Weighted clusters for a compass–Heisenberg-type model on the rhombus-decorated honeycomb lattice, J = −0.3

Spins 1/2 with Pauli matrices σ = (X, Y, Z) sit on the infinite honeycomb lattice with every bond replaced by two paths of two bonds. Its 2D cell has eight sites (A1, A2, B1 to B6), and B1(0,1) is B1 shifted by (0,1) cells. Each cell's twelve bonds are equivalent, with K = 1: x-bonds A1–B2, A1–B3, A1–B4, A2–B1(0,1), A2–B5, A2–B6; y-bonds A1–B1, A1–B5, A1–B6(−1,0), A2–B2, A2–B3(1,0), A2–B4(0,1).
H = Σ K σᵞᵢσᵞⱼ + J Σ σᵢ·σⱼ counts each bond once, with J = −0.3. Here γ is the bond's own axis. Bound the ground-state energy per site, e.

Bounds are rounded outwards (lower ones down, upper ones up), and a tiny safety margin can shift even round values. Gaps and percentages come from the printed numbers.

Let k be the mean of ⟨σᵞσᵞ⟩ over the bonds and c that of ⟨σ·σ⟩ over the bonds. Then e = 1.5 k − 0.45 c. A symmetry that permutes the bonds' axes permutes X, Y and Z with them, by a rotation that includes time reversal if the permutation is odd. One bond is diagonal in Bell states, with levels −0.1, −1.3, 0.7, 0.7. Term by term, e ≥ −(3/2) × 1.3 = −1.9500.

Any state bounds e from above. These repeat a unit along the given cell vectors, perhaps with commuting or disjoint gates on top, so that interval arithmetic can evaluate them on the infinite lattice.
optimized unit | repeated by | e ≤
eight unentangled spins | (1,0) (0,1) | −0.75 + 10⁻⁶
eight spins with 12 commuting gates exp(−iθSᶻSᶻ), one a bond, in local axes | (1,0) (0,1) | −0.8992
one 16-site cluster | (1,0) (1,−2) | −0.8787
one 16-site cluster joined by three 4-site gates | (1,0) (1,−2) | −0.9068

For Anderson's cluster bound, spread one cell's total couplings, 12 for k and −3.6 for c, over the matching terms in a cluster, to make an operator W. Averaged over its symmetry copies, ⟨W⟩ = 8e in the ground state, so e ≥ λ/8 for its lowest eigenvalue λ. The weights can be tuned, and other terms added with weights that cancel over equivalent places, since neither changes that average. These are six of 48 clusters tried with tuned weights, each the best trade-off of bound and simplicity in its size range, except III, picked as a weaker contrast:
I, A1 with four of its six neighbours: A1, B1, B6(−1,0), B3, B4
II, A1 with its six neighbours: A1, B1, B2, B3, B4, B5, B6(−1,0)
III, a bond with three of its six neighbours and two further sites: A1, B2, A2, B3, B4, A2(−1,0), A2(0,−1)
IV, A1 with its six neighbours and two further sites: A1, B2, B1, B6(−1,0), B5, B3, B4, A2(−1,0), A2(0,−1)
V, A1 with its six neighbours and three further sites: A1, B1, B2, B3, B4, B5, B6(−1,0), A2, A2(−1,0), A2(0,−1)
VI, A1 with its six neighbours and six further sites: A1, B2, B1, B6(−1,0), B5, B3, B4, A2(−1,0), A2(0,−1), B2(−1,0), B2(0,−1), B5(−1,0), B5(0,−1)

The table has certified lower bounds on e, with the number of free weights in brackets. The gap is from a row's best bound to the best trial state's energy, relative to that energy's magnitude, 0.9068.
cluster | sites | bonds | equal weights | tuned weights | added pair terms | added four-site terms | gap | seconds
I | 5 | 4 | −1.0437 | none free | none free | none free | 15% | <0.1
II | 7 | 6 | −0.9553 | none free | none free | none free | 5.3% | <0.1
III | 7 | 6 | −1.2402 | −1.1261 (2) | −1.1080 (6) | −1.1060 (10) | 22% | 0.3
IV | 9 | 10 | −1.0405 | −0.9414 (4) | −0.9391 (19) | not run | 3.6% | 0.8
V | 10 | 12 | −1.0717 | −0.9404 (2) | −0.9390 (4) | −0.9389 (7) | 3.5% | 0.8
VI | 13 | 14 | −0.9769 | −0.9375 (6) | −0.9239 (37) | not run | 1.9% | 53
On VI, tuned weights close 56% of the gap from −0.9769 and added pair terms 19%. The 5 sites of I beat the 7 of III by 0.0623.

Number the sites of V from 1 to 10. Each row's terms share its weight evenly.
for | terms | equal weight | mean in a ground state of that W | tuned weight
k | 1–2, 1–3, 1–4, 1–5, 1–6, 1–7 | 6 | −0.524 | 10.8
k | 2–10, 3–8, 4–9, 5–10, 6–8, 7–9 | 6 | −0.687 | 1.2
c | 1–2, 1–3, 1–4, 1–5, 1–6, 1–7 | −1.8 | 0.171 | −3.8
c | 2–10, 3–8, 4–9, 5–10, 6–8, 7–9 | −1.8 | 0.554 | 0.2
Equal weights let k be −0.687 on 2–10 but −0.524 on the equivalent 1–2. Tuning gives these two terms the weights 0.20 and 1.8, and both means become −0.574 in a mixture of the tuned W's lowest states. With these rounded weights, interval Cholesky factorization proves W ≥ −7.5229, so e ≥ −0.9404.

That optimum still tells apart operators that the lattice makes equivalent. Added terms equalize the set below, the best of up to four tried, using one of the two further free weights.
added terms | mean beforehand | weight
Z₁Z₂, Z₁Z₃, Z₁Z₄, Z₁Z₅, Z₁Z₆, Z₁Z₇ | 0.200 | 1
Z₃Z₈, Z₆Z₈, Z₄Z₉, Z₇Z₉, Z₂Z₁₀, Z₅Z₁₀ | 0.182 | −1
The four earlier weights are now 11.5, 0.5, −4.2, 0.6. With this rounding, W ≥ −7.5118, so e ≥ −0.9390, a gain of 0.0014.

The best lower bound is the table's entry for VI with added pair terms, whose certificate isn't printed. So −0.9239 ≤ e ≤ −0.9068, which is 0.1568 to 0.1739 below the unentangled state's −0.75. Diagonalizing 16 sites with periods (1,0) (1,−2) gives an uncertified −0.9240, which the lower bound rules out for the infinite lattice.
uncertified mean | optimum of cluster VI | best trial state | difference × coefficient in e
k | −0.5644 | −0.5474 | 0.0255
c | 0.1717 | 0.1906 | −0.0085
The last column adds up to 0.0170, which differs from cluster VI's gap of 0.0171 owing to rounding.

Retuning cluster V, without added terms, at other values of J gives these bounds, beside its uncertified means:
J | e ≥ | k | c
−0.9 | −1.5028 | −0.18 | 0.91
−0.7 | −1.2355 | −0.22 | 0.86
−0.5 | −1.0001 | −0.43 | 0.47
−0.1 | −0.8971 | −0.59 | 0.08
0.1 | −1.0745 | −0.59 | −1.24
0.5 | −1.8549 | −0.58 | −1.32
Used as a trial state at another J, the original ground state has energy e + (1.5 c)(J + 0.3), which can't be below that row's bound. Since e ≤ −0.9068, J = −0.1 gives c ≥ (−0.8971 + 0.9068)/0.3 ≥ 0.032 and J = −0.5 gives c ≤ (−1.0001 + 0.9068)/(−0.3) ≤ 0.311.